Cluster expansion of a lattice gas on the Cairo pentagonal lattice: how to share the energy among clusters

The infinite Cairo pentagonal lattice has sites (0,0), (4,4) of type A and (1,−3), (−3,−1), (3,1), (−1,3) of type B, repeated with periods (8,0) and (0,8), with metric R² = x² + y². Each site has an occupation n = 0 or 1, and H = Σ V nᵢnⱼ + Σ W nᵢnⱼnₖ − Σ μ nᵢ, counting each pair once, with couplings labelled by symmetry class. W acts on every image of the right triangle (0,0), (3,1), (−1,3) (4/3 per site).

class | R² | example | pairs per site
1 | 8 | (5,−1) to (3,1), B–B | 1/3
2 | 10 | (0,0) to (3,1), A–B | 4/3
4 | 26 | (0,0) to (1,5), A–B | 4/3

Bound the ground-state energy per site, E₀, for (V₁, V₂, V₄, W, μ) = (12, 10, −5, 2, 4), (4, 1, 3, −2, 6) and (3, 2, −1, 1, 7).

With spatial averages θ = ⟨n⟩, P = ⟨nᵢnⱼ⟩ and T = ⟨nᵢnⱼnₖ⟩, the energy per site is E = (1/3)V₁P₁ + (4/3)V₂P₂ + (4/3)V₄P₄ + (4/3)WT − (1/3)μθ_A − (2/3)μθ_B. If a cluster's energy ε averages to E over its symmetry images, then E₀ ≥ min ε. Equal shares divide each coefficient by the number of such terms in the cluster. Optimized shares, from a linear program, move weight between terms that are congruent under the lattice's symmetries. Consistent marginals also allow differences of congruent products that are not in H, which average to zero too. Every bound is checked exactly on all states. The clusters need not be nested, and a site's letter also stands for its value.

sites | cluster | terms in θ_A, θ_B, P₁, P₂, P₄, T | states up to symmetry
5 | a (0,0), b (3,1), c (−1,3), d (4,4), e (1,5) | 2, 3, 1, 4, 2, 2 | 20
8 | a (4,−4), b (1,−3), c (5,−1), d (0,0), e (8,0), f (3,1), g (7,3), k (4,4) | 4, 4, 1, 8, 4, 4 | 84
10 | a (7,−5), b (4,−4), c (9,−3), d (5,−1), e (0,0), f (8,0), g (3,1), k (−1,3), l (4,4), m (1,5) | 4, 6, 3, 8, 8, 4 | 288
12 | a (7,−5), b (4,−4), c (1,−3), d (9,−3), e (5,−1), f (0,0), g (8,0), k (3,1), l (−1,3), m (7,3), o (4,4), p (1,5) | 4, 8, 3, 12, 8, 8 | 1104

The 5-site cluster can be checked by hand. The table below lists its states up to symmetry, with their sums of the terms in θ_A, θ_B, P₁, P₂, P₄, T, and their energies.
For (12, 10, −5, 2, 4), equal shares for (θ_A, θ_B, P₁, P₂, P₄, T) are (−2/3, −8/9, 4, 10/3, −10/3, 4/3), which gives ε₁ ≥ −44/9. Adding (4/3)(c + e) − (8/3)b − (2/9)(ac + de) + (2/9)(ab + bd), which averages to 0, gives ε₁′ ≥ −32/9.
For (4, 1, 3, −2, 6), equal shares are (−1, −4/3, 4/3, 1/3, 2, −4/3), which gives ε₂ ≥ −13/3. Adding −(c + e) + 2b, which averages to 0, gives ε₂′ ≥ −10/3.
For (3, 2, −1, 1, 7), equal shares are (−7/6, −14/9, 1, 2/3, −2/3, 2/3), which gives ε₃ ≥ −40/9. Adding (1/18)(ac + de) − (1/18)(ab + bd), which averages to 0, gives ε₃′ ≥ −13/3.

abcde | sums of its terms | 9ε₁ | 9ε₁′ | 3ε₂ | 3ε₂′ | 18ε₃ | 18ε₃′
00000 | 0, 0, 0, 0, 0, 0 | 0 | 0 | 0 | 0 | 0 | 0
00001 | 0, 1, 0, 0, 0, 0 | −8 | 4 | −4 | −7 | −28 | −28
00010 | 1, 0, 0, 0, 0, 0 | −6 | −6 | −3 | −3 | −21 | −21
00011 | 1, 1, 0, 1, 0, 0 | 16 | 26 | −6 | −9 | −37 | −36
00101 | 0, 2, 1, 0, 0, 0 | 20 | 44 | −4 | −10 | −38 | −38
00110 | 1, 1, 0, 0, 1, 0 | −44 | −32 | −1 | −4 | −61 | −61
00111 | 1, 2, 1, 1, 1, 0 | 14 | 36 | 0 | −6 | −59 | −58
01000 | 0, 1, 0, 0, 0, 0 | −8 | −32 | −4 | 2 | −28 | −28
01001 | 0, 2, 0, 0, 0, 0 | −16 | −28 | −8 | −5 | −56 | −56
01010 | 1, 1, 0, 1, 0, 0 | 16 | −6 | −6 | 0 | −37 | −38
01011 | 1, 2, 0, 2, 0, 1 | 50 | 38 | −13 | −10 | −41 | −41
01101 | 0, 3, 1, 0, 0, 0 | 12 | 12 | −8 | −8 | −66 | −66
01110 | 1, 2, 0, 1, 1, 0 | −22 | −32 | −4 | −1 | −77 | −78
01111 | 1, 3, 1, 2, 1, 1 | 48 | 48 | −7 | −7 | −63 | −63
10010 | 2, 0, 0, 0, 0, 0 | −12 | −12 | −6 | −6 | −42 | −42
10011 | 2, 1, 0, 1, 1, 0 | −20 | −10 | −3 | −6 | −70 | −69
10111 | 2, 2, 1, 2, 2, 0 | 8 | 28 | 4 | −2 | −80 | −78
11010 | 2, 1, 0, 2, 0, 0 | 40 | 20 | −8 | −2 | −46 | −48
11011 | 2, 2, 0, 3, 1, 1 | 44 | 34 | −9 | −6 | −62 | −63
11111 | 2, 3, 1, 4, 2, 2 | 84 | 84 | −6 | −6 | −60 | −60

For (12, 10, −5, 2, 4), take particles only at (5,−1), (0,0), (−5,1), (7,3), (1,5), with periods (8,8), (8,−8) (12-site cell). Its moments (θ_A, θ_B, P₁, P₂, P₄, T) are (1/4, 1/2, 0, 0, 1/4, 0), so E₀ ≤ −10/3. The table gives a lowest state of each cluster under equal shares, and its lower bounds. Gaps, in brackets, are relative to the ordering energy (a uniformly random configuration’s energy minus this one’s), 1 + 10/3 = 13/3. An entry “same” repeats the bound to its left.

sites | lowest state | equal | optimized | marginals
5 | 00110 | −44/9 (36%) | −32/9 (5.1%) | same
8 | 00110001 | −14/3 (31%) | −32/9 (5.1%) | −10/3
10 | 0011000110 | −10/3 | same | same
12 | 010101010101 | −61/18 (1.3%) | −10/3 | same

So E₀ = −10/3. On 5 sites equal shares pick 00110, which, averaged over the cluster's symmetries, gives ⟨b⟩ = 0 but ⟨c⟩ = 1/2, although these are congruent. On 8 sites optimized shares still allow 00110001 (2/3) and 01000010 (1/3), which give ⟨ae⟩ = 1/3 but ⟨ad⟩ = 0.

For (4, 1, 3, −2, 6), take vacancies only where x + y ≡ 0, 2, 14 mod 16 (12-site cell). Its moments are (1/2, 3/4, 1/2, 1/2, 1/4, 1/2), so E₀ ≤ −3. Gaps, in brackets, are relative to the ordering energy, −5/3 + 3 = 4/3.

sites | lowest state | equal | optimized | marginals
5 | 01011 | −13/3 (100%) | −10/3 (25%) | same
8 | 01010111 | −14/3 (125%) | −10/3 (25%) | −3
10 | 1010101111 | −28/9 (8.3%) | −3 | same
12 | 011110101101 | −7/2 (38%) | −3 | same

So E₀ = −3. On 8 sites optimized shares still allow 00100100 (1/3) and 01010111 (2/3), which give ⟨ace⟩ = 1/3 but ⟨abd⟩ = 0.

For (3, 2, −1, 1, 7), take vacancies only where x − y ≡ 0, 6, 10 mod 16 (12-site cell). Its moments are (1/2, 3/4, 1/2, 1/4, 1/2, 0), so E₀ ≤ −25/6. Gaps, in brackets, are relative to the ordering energy, −11/4 + 25/6 = 17/12.

sites | lowest state | equal | optimized | marginals
5 | 10111 | −40/9 (20%) | −13/3 (12%) | same
8 | 01110011 | −14/3 (35%) | −13/3 (12%) | −25/6
10 | 1011100111 | −79/18 (16%) | −25/6 | same
12 | 101111001111 | −157/36 (14%) | −25/6 | same

So E₀ = −25/6. On 5 sites equal shares pick 10111, which gives ⟨ab⟩ = 0 but ⟨ac⟩ = 1.

The linear programs for the two largest clusters took 0.1 s on 10 sites and 0.3 s on 12 sites.